Exactly solvable pieces for the mixed-spin (2, 5/2) Heisenberg model on a bond-depleted body-centred cubic lattice, J = (1, 1, 1)

Spins 2 (A sites) and 5/2 (B sites) sit on an infinite body-centred cubic lattice with 1/8 of its bonds removed. Its 3D cell has four sites (A1, A2, B1, B2), and A2(−1,0,0) is A2 shifted by (−1,0,0) cells. Each cell's 14 bonds form three symmetry classes:
class 1, J₁ = 1: A1–A2, A1–A2(−1,0,0), A1–A2(0,1,0), A1–A2(−1,1,0) (making sheets)
class 2, J₂ = 1: B1–B2, B1–B2(1,0,0) (making chains)
class 3, J₃ = 1: A1–B1, A1–B1(−1,0,0), A1–B2(0,0,−1), A1–B2(1,0,−1), A2–B1(0,−1,−1), A2–B1(1,−1,−1), A2–B2, A2–B2(1,0,0) (making sheets)
H = Σ J Sᵢ·Sⱼ counts each bond once, with ħ = 1. Bound the ground-state energy per site, e.

Decimal bounds are rounded outwards (lower ones down, upper ones up). Gaps and percentages come from the printed numbers.

Let cₖ be the mean of ⟨S·S⟩ over class k. The classes have 1, 1/2 and 2 bonds per site, so e = c₁ + (1/2)c₂ + 2c₃. An operator inequality on a small piece, averaged over its symmetry copies, constrains c₁, c₂ and c₃ in any state. Minimizing e under such constraints gives a lower bound. A piece's sites are numbered as listed, and a sum of spins shares its letter with its quantum number.

Single bonds allow −6 ≤ c₁ ≤ 4 for spins 2 and 2, −35/4 ≤ c₂ ≤ 25/4 for spins 5/2 and 5/2 and −7 ≤ c₃ ≤ 5 for spins 2 and 5/2, so e ≥ −195/8, with the optimum c = (−6, −35/4, −7).

Stars.
(a) On the six-arm star {B1, A1, A1(1,0,0), A2(0,1,1), A2(−1,1,1), B2, B2(1,0,0)}, K = S₂+…+S₇ and T = S₁+K give S₁·K = (1/2)T(T+1) − (1/2)K(K+1) − 35/8, with minimum −35 at (K, T) = (13, 21/2) (next −65/2 at (12, 19/2), then −30 at (11, 17/2)). Its bonds 1–6, 1–7 (class 2) and 1–2, 1–3, 1–4, 1–5 (class 3) give 2c₂ + 4c₃ ≥ −35, which the last optimum's −91/2 violates.
(b) On the eight-arm star {A1, A2, A2(−1,0,0), A2(0,1,0), A2(−1,1,0), B1, B1(−1,0,0), B2(0,0,−1), B2(1,0,−1)}, K = S₂+…+S₉ and T = S₁+K give S₁·K = (1/2)T(T+1) − (1/2)K(K+1) − 3, with minimum −38 at (K, T) = (18, 16) (next −36 at (17, 15), then −34 at (16, 14)). Its bonds 1–2, 1–3, 1–4, 1–5 (class 1) and 1–6, 1–7, 1–8, 1–9 (class 3) give 4c₁ + 4c₃ ≥ −38, which the last optimum's −52 violates.
By (a) and (b), e = (1/4)(2c₂ + 4c₃) + (1/4)(4c₁ + 4c₃) ≥ −35/4 − 19/2 = −73/4, now at c = (−4, −13/2, −11/2).

Complete multipartite pieces.
(c) On the complete bipartite graph of 2 + 3 sites {A1, A1(1,0,0), A2, B1, B2(1,0,−1)}, K = S₁+S₂, L = S₃+S₄+S₅ and T = K+L give K·L = (1/2)T(T+1) − (1/2)L(L+1) − (1/2)K(K+1), with minimum −32 at (K, L, T) = (4, 7, 3) (next −28 at (4, 6, 2) and (4, 7, 4)). Its bonds 1–3, 2–3 (class 1) and 1–4, 1–5, 2–4, 2–5 (class 3) give 2c₁ + 4c₃ ≥ −32, which the last optimum's −30 satisfies.
They gain nothing, as c = (−4, −13/2, −11/2) still satisfies all 10 inequalities kept for these pieces. The others aren't listed here.

Trial states give upper bounds.
Put A2 and B1 down and A1 and B2 up, reversing with each step along the third axis. Then 4 of 4, 2 of 2 and 8 of 8 bonds are antiparallel, so c = (−4, −25/4, −5) and e ≤ −137/8 = −17.125.
On each antiparallel bond, with i up and j down, now apply exp(−2iθ SˣᵢSʸⱼ), and write s = sin θ, u = cos θ. These gates commute, and a partner of spin S shortens a site's mean spin by u^(2S). Summing 2S over a site's partners gives m = 36 (A1, A2) and 26 (B1, B2). With g = uᵐ⁻¹, a gated bond's ⟨S·S⟩ is multiplied by gᵢgⱼ + s(gᵢ + gⱼ):
  c₁ = −4u⁷⁰ − 8su³⁵
  c₂ = −(25/4)u⁵⁰ − (25/2)su²⁵
  c₃ = −5u⁶⁰ − 5su²⁵ − 5su³⁵
At s = 0.03, c ≈ (−4.1122, −6.4817, −5.1627) and e ≤ −17.6784.

Each row keeps the pieces above it, except in the last column. Gaps run from the exact fractions above to the −17.6784 of the gated state, relative to its magnitude.
pieces added | inequalities kept for these pieces (the strongest for each left side) | e ≥ | gap | e ≥ from these and single bonds
single bonds | 6 | −24.3750 | 38% | −24.3750
stars | 12 | −18.2500 | 3.2% | −18.2500
complete multipartite pieces | 10 | −18.2500 | 3.2% | −19.2500
The last column also rests on:
  2c₁ + 2c₂ + 4c₃ ≥ −45, from equal weights on the complete bipartite graph of 2 + 4 sites {A1, B2, A2, A2(−1,0,0), B1, B1(−1,0,0)}
  for complete multipartite pieces, e = (1/4)(2c₁ + 4c₃) + (1/4)(2c₁ + 2c₂ + 4c₃) ≥ −8 − 45/4 = −77/4
Of the inequalities kept in all rows together, 18 aren't printed above, as no bound in the table needs them.

So −18.2500 ≤ e ≤ −17.6784. The gated state leaves slack 1.3858 in (a) and 0.9004 in (b). Multiplied by 1/4 and 1/4, that is 61% and 39% of the gap of 0.5716. With e ≤ −17.6784, single bonds and the lettered inequalities force −5.697 ≤ c₁ ≤ −1.928; c₂ ≤ −3.356; c₃ ≤ −3.803.

Varying J₂ alone also uses:
  4c₁ ≥ −18, from equal weights on the four-arm star {A1, A2, A2(−1,0,0), A2(0,1,0), A2(−1,1,0)}
  4c₃ ≥ −22, from equal weights on the four-arm star {A1, B1, B1(−1,0,0), B2(0,0,−1), B2(1,0,−1)}
The bound is then a broken line:
J₂ | optimal c | e ≥
0 to 1 | (−4, −13/2, −11/2) | −15 − (13/4)J₂
1 to 2 | (−9/2, −15/2, −5) | −29/2 − (15/4)J₂